The mixture A₂B₂ in a three-dimensional trap, with Gaussian forces

Two bosons A of mass 1 and two bosons B of mass 3 move in ℝ³, each with p²/2m + ½mx² (ħ = ω = 1). A pair at distance r has V = exp(−r²/2.25) for AA, V = −0.5 exp(−r²/2.25) for AB and V = exp(−r²/2.25) for BB. E is the ground-state energy.

Bounds, including those on the pairs' levels, are rounded outwards (lower ones down, upper ones up). The gap and percentages come from the printed numbers.

The total mass is 2 + 6 = 8. Post's identity makes H − 3/2 a sum of pair terms ½wp² + ½kr² + V, with k = mm′/8 and w = (m + m′)²/(8mm′). Bazley's projection certifies their levels.
pair | number | k | w | √(wk) | first order | level ≥
AA | 1 | 1/8 | 1/2 | 0.2500 | 0.3750 + 0.3852 | 0.6517
AB | 4 | 3/8 | 2/3 | 0.5000 | 0.7500 − 0.2488 | 0.4878
BB | 1 | 9/8 | 1/2 | 0.7500 | 1.1250 + 0.6776 | 1.7749
So E ≥ 1.5 + 0.6517 + 4 × 0.4878 + 1.7749 = 5.8778.

The internal kinetic energy of A₂ and B₂ can be reshared, since any normalized mix of pᵢ − P/N, pⱼ − P′/N′ and two species' relative momentum is conjugate to r, with P and P′ their total momenta. A share s from N bosons of total mass M gives like pairs w = 4s/M, and n unlike pairs √w = Σ√(s(N − 1)²/Mn) + √((M + M′)²/8MM′n). A gives 0.08 (was 1/4) to AA and 0.92 (was 3/4) to AB; B gives 0.43 (was 1/4) to AB and 0.57 (was 3/4) to BB (0.32 s to optimize).
pair | w, rounded down | √(wk) | first order | level ≥
AA | 0.08 × 2 ≥ 0.16000 | 0.1414 | 0.2121 + 0.5428 | 0.5498
AB | [√(0.92 × 1/8) + √(0.43 × 1/24) + √(1/6)]² ≥ 0.77654 | 0.5396 | 0.8094 − 0.2382 | 0.5585
BB | 0.57 × 2/3 ≥ 0.38000 | 0.653835 | 0.9808 + 0.7085 | 1.6608
Now E ≥ 1.5 + 0.5498 + 4 × 0.5585 + 1.6608 = 5.9446.

From above take exp(−½Σar²), with a = 0.043 for AA, 0.44 for AB and 0.91 for BB. A pair has ⟨r²⟩ = (3/2)R and ⟨exp(−r²/2.25)⟩ = (1 + R/2.25)^(−3/2), where R is its resistance in a network of conductances a. Modes within A have stiffness 2 × 0.043 + 2 × 0.44 = 0.966 and within B have stiffness 2 × 0.44 + 2 × 0.91 = 2.7. Energies are rounded up.
pair | R | (3/4)a(1/m + 1/m′) | (3/4)kR | ⟨V⟩ | all such pairs
AA | 2/0.966 ≈ 2.070 | 0.0645 | 0.1941 | 0.3759 | 0.6345
AB | (1/2)/0.966 + (1/2)/2.7 + 1/1.760 ≈ 1.271 | 0.4400 | 0.3575 | −0.2554 | 2.1684
BB | 2/2.7 ≈ 0.7407 | 0.4550 | 0.6250 | 0.6526 | 1.7326
With the centre of mass, E ≤ 6.0355.

So 5.9446 ≤ E ≤ 6.0355. The gap 0.0909 is 4.4% of the trial state's Σ|⟨V⟩| = 2.05, and resharing closed 42% of Post's. Gaussians of the unrounded widths overshoot the reshared levels by totals of 0.0782 for AA, 0.0074 for AB and 0.0015 for BB, leaving 0.0038 for the trial state's extra kinetic energy and rounding. Whether E is above the free 6 stays open.

Changing only AB gives:
V for AB | A's share to AB | Post | reshared | upper
0.5 exp(−r²/2.25) | 0.84 | 7.862 | 7.869 | 7.926
−0.25 exp(−r²/2.25) | 0.91 | 6.415 | 6.460 | 6.538
−exp(−r²/2.25) | 0.939 | 4.733 | 4.854 | 4.975